Rydberg blockade on a 20-site patch of the triangular lattice, at detuning Δ = 1

20 atoms sit on a triangular grid of spacing 1 (dots are empty):
   .   1   2   .   .   .
 .   3   4   5   6   7
   8   9  10  11   .  12
13  14  15  16  17  18
   .   .   .  19  20   .
A radius of 1.9 blockades 68 pairs. No such pair may be doubly excited. In units of half the Rabi frequency, H = −Σ σˣᵢ − Δk on the allowed configurations, where k counts excited atoms and Δ = 1. Bound the lowest energy E₀.

Bounds, including those on Hψ/ψ, ⟨k⟩ and the cliques' levels, are rounded outwards (lower ones down, upper ones up). Widths come from the printed bounds.

Keeping the blockade only inside the cliques {1,2,4,5}, {3}, {6,7,12}, {8,9,13,14}, {10,11,15,16}, {17,18,19,20} enlarges the space, which can only lower the energy. Each clique is then a superatom whose drive grows as √size, with lowest level −(1 + √(1 + 4×4))/2 > −2.562, −(1 + √(1 + 4×3))/2 > −2.303 and −(1 + √(1 + 4×1))/2 > −1.619, so E₀ ≥ −4×2.562 − 2.303 − 1.619 = −14.17.

Off-diagonal elements are ≤ 0, so E₀ ≥ min Hψ/ψ for any ψ > 0 (Barta). The N(k) configurations with k excitations leave at most F(k) atoms free to be excited. Take ψ = 0.72ᵏ. Then Hψ/ψ (last column) is lowest for an excited set that leaves the most free:
k | N | such a set | its free atoms | F | −k/0.72 − k − 0.72F ≥
0 | 1 | {} | {1…20} | 20 | −14.4
1 | 20 | {13} | {1…7,10,11,12,15…20} | 16 | −13.91
2 | 122 | {12,20} | {1…5,8,9,10,11,13,14,15} | 12 | −13.42
3 | 276 | {12,13,20} | {1…5,10,11,15} | 8 | −12.93
4 | 227 | {3,5,13,15} | {7,12,17,18,20} | 5 | −13.16
5 | 51 | {3,5,7,13,15} | {17,20} | 2 | −13.39
6 | 3 | {3,5,7,13,15,17} | {} | 0 | −14.34
So this ψ gives E₀ ≥ −14.40. From above, ψ = 0.7ᵏ weights the rows by N×0.49ᵏ ≈ 1, 9.80, 29.3, 32.5, 13.1, 1.44, 0.0415. The unrounded weights give ⟨k⟩ ≥ 2.589, so E₀ ≤ −(1 + 2/0.7)⟨k⟩ ≤ −9.98.

Now let ψ be any function of k. Barta gives E₀ ≥ −13.24 if every ratio r(k) = ψ(k+1)/ψ(k) has F(k)r(k) ≤ 13.24 − k − k/r(k−1). Rounding each down:
  r(0) = 13.24/20 → 0.662
  r(1) = (13.24 − 1 − 1/0.662)/16 → 0.67058
  r(2) = (13.24 − 2 − 2/0.67058)/12 → 0.68812
  r(3) = (13.24 − 3 − 3/0.68812)/8 → 0.73503
  r(4) = (13.24 − 4 − 4/0.73503)/5 → 0.7596
  r(5) = (13.24 − 5 − 5/0.7596)/2 → 0.82879
and finally 13.24 − 6 − 6/0.82879 ≈ 0.00053 ≥ 0. This is a tridiagonal eigenproblem with squared off-diagonals (k+1)F(k) = 20, 32, 36, 32, 25, 12. Rayleigh's upper bound replaces F(k) by its mean (k+1)N(k+1)/N(k), giving 20, 2²×122/20 ≈ 24.4, 3²×276/122 ≈ 20.4, 4²×227/276 ≈ 13.2, 5²×51/227 ≈ 5.62, 6²×3/51 ≈ 2.12.

Barta's and Rayleigh's bounds, each optimized separately, with parameters counted after symmetry and widths relative to the 4.7 that driving provably gains below −6:
  ψ(k), from the two tridiagonal eigenvalues (6 parameters): [−13.2400, −10.0864], 67%
  a factor per excited atom (20 parameters): [−13.3176, −10.5983], 58%
  × a function of k (25 parameters): [−12.1608, −10.6227], 33%
  × a factor per free atom (44 parameters, 0.3 s): [−11.1221, −10.6843], 9.3%
  × pair factors at distance 2 in the blockade graph (120 parameters, 2 s): [−10.8234, −10.6970], 2.7%
  eigenvector (all 700 configurations): [−10.7001, −10.7000]

Elsewhere ψ(k) gives [−4.15, −3.72] at Δ = −4, [−10.15, −7.90] at Δ = 0, [−17.19, −13.50] at Δ = 2 and [−120.61, −120.10] at Δ = 20. For large Δ the ends approach −6Δ − 12/Δ and −6Δ − 2.12/Δ.